Gap at charge neutrality of a Dirac cone in a centred rectangular superlattice with plane group cm

In the infinite plane, H = σ·p + U + mσz with p = −i∇ and

U = −0.6 C₁ − 0.4 C₂
m = 0.1
C₁ = cos x cos y
C₂ = sin 2y

The coordinates are the phases of the reciprocal basis vectors b₁ and b₂, the second anticlockwise of the first, and energies are in units of ħ|b₁| times the cone's velocity. Reciprocal vectors G = (h, j) have integer entries with h + j even, and |G|² = h² + 0.5j². Number the bands in order as …, −1, 1, …, continuing from the bare cones. Bound Δ = min E₁(k) − max E₋₁(k).

Bounds, including those on ‖W‖ and |k| below, are rounded outwards (lower ones down, upper ones up). Percentages and bounds on Δ come from the printed numbers.

Subdivision bounds the two entries of W = U + mσz: −0.77 ≤ 0.1 − 0.6 C₁ − 0.4 C₂ ≤ 0.97 and −0.97 ≤ −0.1 − 0.6 C₁ − 0.4 C₂ ≤ 0.77. So ‖W‖ ≤ 0.97.

H has no lowest level, so a truncated matrix A gives no bound by itself. In the window |E| < 0.7, and for |k| ≤ 0.750, an omitted wave keeps a margin d = |G| − 0.750 − 0.97 − 0.7. If every d is positive, the omitted block of H − E has an inverse between ±1/d, even while W is being switched on. So by the Schur complement, with N states kept, bands −1 and 1 lie between levels N/2 and N/2 + 1 of A − R and the same levels of A + R, where R = Σ W|p⟩⟨p|W/d over the omitted states. A bound counts only if it falls inside the window. Where a coarse search puts the edges:

states | least d | E₋₁ at (0, 0), in A | certified | E₁ at (0, 0), in A | certified
18 | (√5.5 − 0.750) − 1.67 ≈ −0.07 | −0.0804 | no bound | 0.0804 | no bound
46 | (√12 − 0.750) − 1.67 ≈ 1.04 | −0.07912 | [−0.07930, −0.07894] | 0.07912 | [0.07894, 0.07930]
86 | (√21.5 − 0.750) − 1.67 ≈ 2.22 | −0.07910 | [−0.07910, −0.07909] | 0.07910 | [0.07909, 0.07910]

In A, E₋₁ is too low with 18 or 46 states, and E₁ is too high with 18 or 46 states. The lattice's symmetries, with the spin turned to match and time reversed for each reflection, leave 1/2 of the zone, a quadrilateral with corners (3/4, 0), (1/4, 1), (−1/4, 1) and (−3/4, 0).

k | bare cones | E₋₁ | E₁
(0, 0) | 0, 0 | [−0.080, −0.079] | [0.079, 0.080]
(1/2, 1/2) | −0.61, 0.61 | [−0.516, −0.515] | [0.515, 0.516]
(0, 1) | −0.71, 0.71 | [−0.588, −0.587] | [0.587, 0.588]
(3/4, 0) | −0.75, 0.75 | [−0.545, −0.544] | [0.544, 0.545]
(1/4, 1) | −0.75, 0.75 | [−0.587, −0.586] | [0.586, 0.587]

A is affine in k. On a triangle, the top Ritz value of A + R in the centre's states up to band −1 is convex, and so greatest at a corner. Six triangles give E₋₁ ≤ −0.016:

corners | top Ritz value there
(−3/8, 0), (−1/2, 1/2), (−3/4, 0) | −0.322, −0.480, −0.554
(−1/8, 1/2), (−1/4, 1), (−1/2, 1/2) | −0.333, −0.514, −0.473
(0, 0), (−1/2, 1/2), (−3/8, 0) | −0.016, −0.497, −0.308
(0, 0), (−1/8, 1/2), (−1/2, 1/2) | −0.016, −0.319, −0.492
(3/4, 0), (−1/4, 1), (0, 0) | −0.289, −0.346, −0.017
(3/4, 0), (1/4, 1), (−1/4, 1) | −0.234, −0.556, −0.402

For E₁, add to A − R a large multiple of the projector on the centre's states up to band −1. By its rank, the least eigenvalue is still at most the level that bounds E₁. That is concave, and so least at a corner. Six triangles give E₁ ≥ 0.015:

corners | least eigenvalue there
(−3/8, 0), (−1/2, 1/2), (−3/4, 0) | 0.322, 0.479, 0.553
(−1/8, 1/2), (−1/4, 1), (−1/2, 1/2) | 0.333, 0.514, 0.473
(0, 0), (−1/2, 1/2), (−3/8, 0) | 0.015, 0.497, 0.308
(0, 0), (−1/8, 1/2), (−1/2, 1/2) | 0.016, 0.319, 0.492
(3/4, 0), (−1/4, 1), (0, 0) | 0.286, 0.343, 0.017
(3/4, 0), (1/4, 1), (−1/4, 1) | 0.230, 0.556, 0.399

Conversely, E₋₁ ≥ −0.0790944 at about (0.001, 0), found by the bisection below, and E₁ ≤ 0.0790944 there too, so Δ ≤ 0.1581888. The slack is the distance to that, as a share of its size. Now bisect the worst cell repeatedly, each half keeping its parent's bound if that is better.

triangles | max E₋₁ ≤ | min E₁ ≥ | Δ ≥ | slack | time
6 + 6 | −0.016 | 0.015 | 0.031 | 80% | 0.1 s
24 + 24 | −0.055 | 0.055 | 0.110 | 30% | 0.5 s
100 + 100 | −0.0790925 | 0.0790925 | 0.1581850 | 0.0024% | 2.1 s

So 0.1581850 ≤ Δ ≤ 0.1581888. Discarding the cells whose bounds rule them out puts the maximum within 0.003 of (0.001, 0) and the minimum within 0.003 of (0.001, 0), up to symmetry.